Do 4pσ and 4fσ cross in AlHe¹⁴⁺?

An electron in ℝ³ has H = −½Δ − 13/r_A − 2/r_B in atomic units, with A and B fixed R apart. In ξ = (r_A+r_B)/R and η = (r_B−r_A)/R, the level 4pσ has axial angular momentum m = 0, 2 nodes in ξ and one node in η, and 4fσ has m = 0, no node in ξ and 3 nodes in η (the names are those of the united atom). Are their energies E(R) ever equal?

Bounds are rounded outwards (lower ones down, upper ones up). The column "apart by at least" and the percentage come from the printed bounds.

4pσ starts from charge 15's 4p as −225/32 − (195/16)R². 3sσ and 4pσ never cross, so at large R they end at −169/18 (n = 3 on A) and −169/32 (n = 4 on A), 4pσ with parabolic numbers n₁ = 2, n₂ = 1. There it is about −169/32 − 2/R + 12/(13R²).
4fσ starts from charge 15's 4f as −225/32 − (65/112)R². 1sσ, 2pσ, 3dσ and 4fσ never cross, so at large R they end at −169/2 (n = 1 on A), −169/8 (n = 2 on A), −169/18 (n = 3 on A) and −169/32 (n = 4 on A), 4fσ with parabolic numbers n₁ = 0, n₂ = 3. There it is about −169/32 − 2/R − 36/(13R²).
These series put 4pσ lower at small R and 4fσ lower at large R.

With E = −2p²/R², 2r_Ar_B(H−E) is the sum of X = −∂(ξ²−1)∂ + p²(ξ²−1) − 15Rξ on ξ > 1 and Y = −∂(1−η²)∂ + p²(1−η²) − 11Rη on |η| < 1. 4pσ pairs X's third eigenvalue α with Y's second β, and 4fσ the lowest with the fourth. As α + β grows with p and vanishes at the level, a level is above a trial energy exactly when its α + β > 0 there. On Laguerre and Legendre series, X and Y are diagonal plus a sum of squares. Dropping the squares beyond a cut gives exact floors under α and β, and zeroing the coefficients beyond it gives ceilings.
At R = 0.3 and p = 0.566, 4pσ has α ≤ −2.74 and β ≤ 2.72, so α + β ≤ −0.02; 4fσ has α ≥ −12.22 and β ≥ 12.27, so α + β ≥ 0.05. So 4pσ < −2(0.566/0.3)² < 4fσ.
At R = 0.4 and p = 0.752, 4pσ has α ≥ −2.93 and β ≥ 2.99, so α + β ≥ 0.06; 4fσ has α ≤ −12.6 and β ≤ 12.5, so α + β ≤ −0.1. So 4fσ < −2(0.752/0.4)² < 4pσ.
Hence they cross between 0.3 and 0.4. At 0.4, cuts at N Laguerre and L Legendre terms give:
N | L | 4fσ | 4pσ | apart by at least | time
4 | 5 | [−7.33, −7.11] | [−7.57, −7.01] | overlap | 20 ms
5 | 7 | [−7.133, −7.132] | [−7.020, −7.019] | 0.112 | 20 ms

Bisecting [0.3, 0.4], with cuts that enclose each level to 1/30 of their difference before rounding:
R | 4pσ | 4fσ | lower | N, L (each the larger of the two levels')
0.35 | [−7.088, −7.087] | [−7.108, −7.107] | 4fσ | 5, 7
0.32 | [−7.127, −7.125] | [−7.095, −7.094] | 4pσ | 6, 7
0.34 | [−7.1003, −7.1002] | [−7.1028, −7.1026] | 4fσ | 6, 7
0.33 | [−7.114, −7.112] | [−7.099, −7.098] | 4pσ | 6, 7
0.335 | [−7.1067, −7.1066] | [−7.1006, −7.1004] | 4pσ | 6, 7
0.338 | [−7.1029, −7.1028] | [−7.1018, −7.1017] | 4pσ | 6, 8
0.339 | [−7.10154, −7.10151] | [−7.10223, −7.10221] | 4fσ | 6, 8
A crossing lies in [0.338, 0.339], a range of 0.30%. The product RE falls as R grows, by the virial theorem, so the energy there is between 0.339×(−7.1016)/0.338 ≥ −7.123 and 0.338×(−7.1028)/0.339 ≤ −7.081, using long cuts for 4pσ's floor at 0.339 and its ceiling at 0.338.

There, uncertified, 4pσ has kinetic energy 6.67, ⟨ξ⟩ = 3.28 and ⟨η⟩ = −0.13 in its eigenfunctions of X and Y, and 4fσ has 7.25, 5.42 and −0.08, so the slopes differ by 0.58/0.338 ≈ 1.7. Both have m = 0, yet the non-crossing rule fails, because α is a further conserved quantity: about −2.83 for 4pσ and −12.4 for 4fσ.

Since RE falls, on a stretch [x, y] the difference 4pσ − 4fσ is at least (y × 4pσ's floor at y − x × 4fσ's ceiling at x)/y:
on [0.73, 0.8], (0.73×7.45 − 0.8×6.59)/0.8 ≥ 0.208;
on [0.675, 0.73], (0.675×7.37 − 0.73×6.65)/0.73 ≥ 0.164;
on [0.631, 0.675], (0.631×7.32 − 0.675×6.7)/0.675 ≥ 0.142;
on [0.595, 0.631], (0.595×7.28 − 0.631×6.74)/0.631 ≥ 0.124;
on [0.565, 0.595], (0.565×7.25 − 0.595×6.78)/0.595 ≥ 0.104;
on [0.54, 0.565], (0.54×7.23 − 0.565×6.82)/0.565 ≥ 0.0900;
on [0.518, 0.54], (0.518×7.21 − 0.54×6.84)/0.54 ≥ 0.0762;
on [0.4, 0.4021], (0.4×7.13 − 0.4021×7.02)/0.4021 ≥ 0.0727.
With 11 more such stretches, not shown, that excludes a crossing from 0.4 to 0.8.